A donor off centre in a square quantum well in a magnetic field

An electron between hard walls at z = 0 and 1 has H = ½(p + A)² − 1/r, with r measured from z = 0.375 on the axis, and A = 2.5(−y, x), in effective atomic units. In the continuum, enclose E, the lowest level with L_z = 0, measured from ½π² + 2.5.

Bounds are rounded outwards (lower ones down, upper ones up), with the costs Δ rounded down, and θ and the lowest K up. Percentages come from the printed bounds, and the one after “at most” is rounded up.

With ρ the distance in the plane, 1/r ≤ 1/ρ, and dropping the diamagnetic term gives the two-dimensional level n = 1/2, E ≥ −2 − 2.5, the last term being B(L_z − 1)/2.

Subband n is sin(nπz). The next six subbands, 2, 3, 4, 5, 6 and 7, cost 3, 8, 15, 24, 35 and 48 times ½π² more than the lowest, or at least Δ = 14.8, 39.4, 74, 118, 172 and 236. Hydrogen's ground state and the diamagnetic inequality give ⟨1/r⟩ ≤ √(2⟨K⟩) for the whole kinetic energy K. The ratio of that bound to K's excess over the threshold falls as K grows. So in the higher subbands it is greatest at their lowest K, about 22.3, where it's √44.6/14.8 ≤ θ = 0.46. So 0.54Δ is left after the attraction. Let V(ρ) be the elements of 1/r from the lowest subband, with V₁ the diagonal one. Keeping that subband alone, the planar well of depth V₁ bounds E from above. Completing a square with each higher subband's remaining cost gives the deeper well W = V₁ + ΣV²/(0.54Δ), which bounds it from below. The table shows three of the V. Its W sums five, unrounded, and charges the rest of the variance to the sixth Δ.
ρ | 1/ρ | V₁ | V to 2 | V to 3 | V to 4 | variance of 1/r | W | 0.84/ρ − 0.23 + 3.125ρ²
0.04 | 25.0 | 8.71 | 3.7 | −2.3 | −3.5 | 42 | 11.1 | 20.8
0.06 | 16.7 | 7.38 | 2.8 | −1.8 | −2.4 | 20 | 8.69 | 13.8
0.08 | 12.5 | 6.46 | 2.2 | −1.4 | −1.7 | 11 | 7.24 | 10.3
0.1 | 10.0 | 5.77 | 1.8 | −1.2 | −1.2 | 6.3 | 6.27 | 8.20
0.2 | 5.00 | 3.80 | 0.73 | −0.51 | −0.31 | 0.89 | 3.88 | 4.10
0.3 | 3.33 | 2.83 | 0.36 | −0.27 | −0.098 | 0.21 | 2.85 | 2.85
0.4 | 2.50 | 2.24 | 0.20 | −0.15 | −0.035 | 0.065 | 2.25 | 2.37
0.5 | 2.00 | 1.85 | 0.12 | −0.095 | −0.013 | 0.024 | 1.86 | 2.23
0.8 | 1.25 | 1.21 | 0.037 | −0.030 | −4.0e-4 | 0.0022 | 1.21 | 2.82
1 | 1.00 | 0.978 | 0.020 | −0.016 | 3.6e-4 | 6.7e-4 | 0.978 | 3.74
The last column is proved to exceed W, so E ≥ −2.5 + 0.23 − 0.84²/(2·0.5²) ≥ −3.69. The mean squared separation along z is 1·(19/192 − 0.5/π²) ≈ 0.048298, so far out V₁ ≈ 1/ρ − 0.0241/ρ³.

Fine staircases put V₁'s level between −2.364 and −2.351, so E ≤ −2.351. All the V² add up to the variance of 1/r in the lowest subband, so W's sum can stop after a few terms, with the remainder charged to the next Δ:
terms | next Δ | lower | gap/binding | seconds
0 | 14.8 | −2.639 | 12% | 0.4
1 | 39.4 | −2.514 | 6.9% | 0.4
2 | 74 | −2.487 | 5.8% | 0.4
3 | 118 | −2.481 | 5.5% | 0.4
5 | 236 | −2.476 | 5.3% | 0.4
So one subband misses at most 5.4% of the binding energy, which is taken at the upper bound. The staircases' own error is 10% of the last gap.

The one-subband state has ⟨ρ⟩ ≈ 0.463 and ⟨V₁⟩ ≈ 2.56, and ⟨V²⟩/Δ is 0.62/14.8 ≈ 0.042 for 2, 0.26/39.4 ≈ 0.0066 for 3, 0.43/74 ≈ 0.0058 for 4, 0.027/118 ≈ 2.3e-4 for 5 and 0.10/172 ≈ 5.8e-4 for 6 (uncertified).

Scaling the whole geometry, with each E measured from its own subband:
width | θ | lower | upper | gap/binding
0.3 | 0.13 | −3.0624 | −3.0474 | 0.49%
0.6 | 0.27 | −2.7237 | −2.6795 | 1.6%
0.8 | 0.36 | −2.5754 | −2.4999 | 3.0%
1 | 0.46 | −2.476 | −2.351 | 5.3%
1.2 | 0.56 | −2.427 | −2.226 | 9.0%